A ground-state bootstrap for the cluster chain in a field

Each site n ∈ ℤ has a spin ½, with Pauli matrices Xₙ, Yₙ, Zₙ, and

H = Σₙ [−XₙZₙ₊₁Xₙ₊₂ − 0.75 Zₙ].

Without a trial state, bound ⟨XₙZₙ₊₁Xₙ₊₂⟩ and the energy per site, e, in every translation-invariant ground state.

Bounds are rounded outwards (lower ones down, upper ones up). Widths and percentages come from the printed bounds.

A ground state is stationary and no local operator A can lower its energy, so ⟨[H, A]⟩ = 0 and ⟨A†[H, A]⟩ ≥ 0. Here

[H, Xₙ] = 2i(−0.75Yₙ − Xₙ₋₁YₙXₙ₊₁),
[H, Yₙ] = 2i(0.75Xₙ − Xₙ₋₂Zₙ₋₁Zₙ + Xₙ₋₁XₙXₙ₊₁ − ZₙZₙ₊₁Xₙ₊₂),
[H, Zₙ] = 2i(Xₙ₋₂Zₙ₋₁Yₙ + YₙZₙ₊₁Xₙ₊₂).

A semidefinite program over locally translation-invariant density matrices on four spins gives only ⟨XₙZₙ₊₁Xₙ₊₂⟩ ≥ −1. Each line adds one equation, or the real part of one inequality, rescaled and with its strings translated to the origin. It was picked for its gain and brevity, from up to 12 violated ones tried at that step. Its value at the previous optimum and the program's new bound follow.
- A = Z₁X₂ + 2iZ₁Y₂: ⟨15Z₁ + 52X₁Z₂X₃ − 16X₁Z₂X₃Z₄⟩ ≥ 12 (was −52.00), and now ⟨XₙZₙ₊₁Xₙ₊₂⟩ ≥ −0.108.
- A = 2Z₁ + Z₁Z₂: ⟨X₁X₃ + 3X₁Z₂X₃ + X₁Z₂X₃Z₄⟩ ≥ 0 (was −2.30), and now ⟨XₙZₙ₊₁Xₙ₊₂⟩ ≥ −0.035.
- A = X₁ + iY₁: ⟨3Z₁ − 4X₁X₃ + 8X₁Z₂X₃⟩ ≥ 3 (was −4.29), and now ⟨XₙZₙ₊₁Xₙ₊₂⟩ ≥ −0.004.
- A = Z₁X₂ + iZ₁Y₂: ⟨3Z₁ + 8X₁Z₂X₃ − 4X₁Z₂X₃Z₄⟩ ≥ 3 (was 2.34), and now ⟨XₙZₙ₊₁Xₙ₊₂⟩ ≥ −0.001.

Starting afresh from e ≤ 1.251:
- A = X₁Y₂ + Y₁X₂ + 2iY₁Y₂: ⟨6Z₁ − 3Z₁Z₂ + 6X₁Z₂X₃ − 2X₁Z₂X₃Z₄ − 2Z₁X₂Z₃X₄⟩ ≥ 3 (was −11.40), and now e ≤ 0.296.
- A = X₂ + iY₂ + iZ₁Y₂: ⟨3Z₁ + 6Z₁Z₂ + 28X₁Z₂X₃ + 8Z₁X₂Z₃X₄⟩ ≥ 6 (was −20.84), and now e ≤ −0.117.
- A = 2Y₁ + iX₁Z₂ + 2Y₁Z₂: ⟨39Z₁ + 24Z₁Z₂ + 32X₁X₃ + 100X₁Z₂X₃ + 32X₁Z₂X₃Z₄ + 16Z₁X₂Z₃X₄⟩ ≥ −12 (was −36.41), and now e ≤ −0.137.
No short condition was found that clearly improves ⟨XₙZₙ₊₁Xₙ₊₂⟩ ≤ 1.

The state may be averaged over complex conjugation and over the Pauli strings that commute with H, which settles many equations. With the remaining ones that fit the window (for single strings A within it), and the inequalities of all A on k adjacent spins, the bounds are as follows. Widths are those of e, relative to the estimate |e| ≈ 1.14647 from the trial state below.

spins | k | equations | ⟨XₙZₙ₊₁Xₙ₊₂⟩ | e | width / |e| | time
3 | 1 | 0 | −0.001 to 1 | −1.251 to 0.001 | 109% | 0.06 s
4 | 2 | 0 | −0.001 to 1 | −1.251 to −0.249 | 87% | 0.07 s
5 | 3 | 6 | 0.242 to 0.937 | −1.185 to −0.818 | 32% | 0.3 s
6 | 4 | 30 | 0.670 to 0.937 | −1.185 to −1.097 | 7.7% | 6 s

A matrix-product state of bond dimension 32 has ⟨XₙZₙ₊₁Xₙ₊₂⟩ = 0.8394 and proves e ≤ −1.14647. On six spins:

conditions | ⟨XₙZₙ₊₁Xₙ₊₂⟩
equations only | −0.937 to 0.937
equations, k = 1 | −0.001 to 0.937
equations, k = 2 | 0.125 to 0.937
equations, k = 3 | 0.245 to 0.937
equations, k = 4 | 0.670 to 0.937
e ≤ −1.14647 only | 0.598 to 0.935
equations, k = 4, e ≤ −1.14647 | 0.709 to 0.867

The interval from commutators, of width 0.267, is 1.3 times narrower than the one from the trial energy, of width 0.337. On six spins positivity alone gives e ≥ −1.185, and commutators add nothing to these digits. Without a trial state, the best bounds are 0.670 ≤ ⟨XₙZₙ₊₁Xₙ₊₂⟩ ≤ 0.937 and −1.185 ≤ e ≤ −1.097. They come from the first table's row for six spins. The programs' certificates are not printed.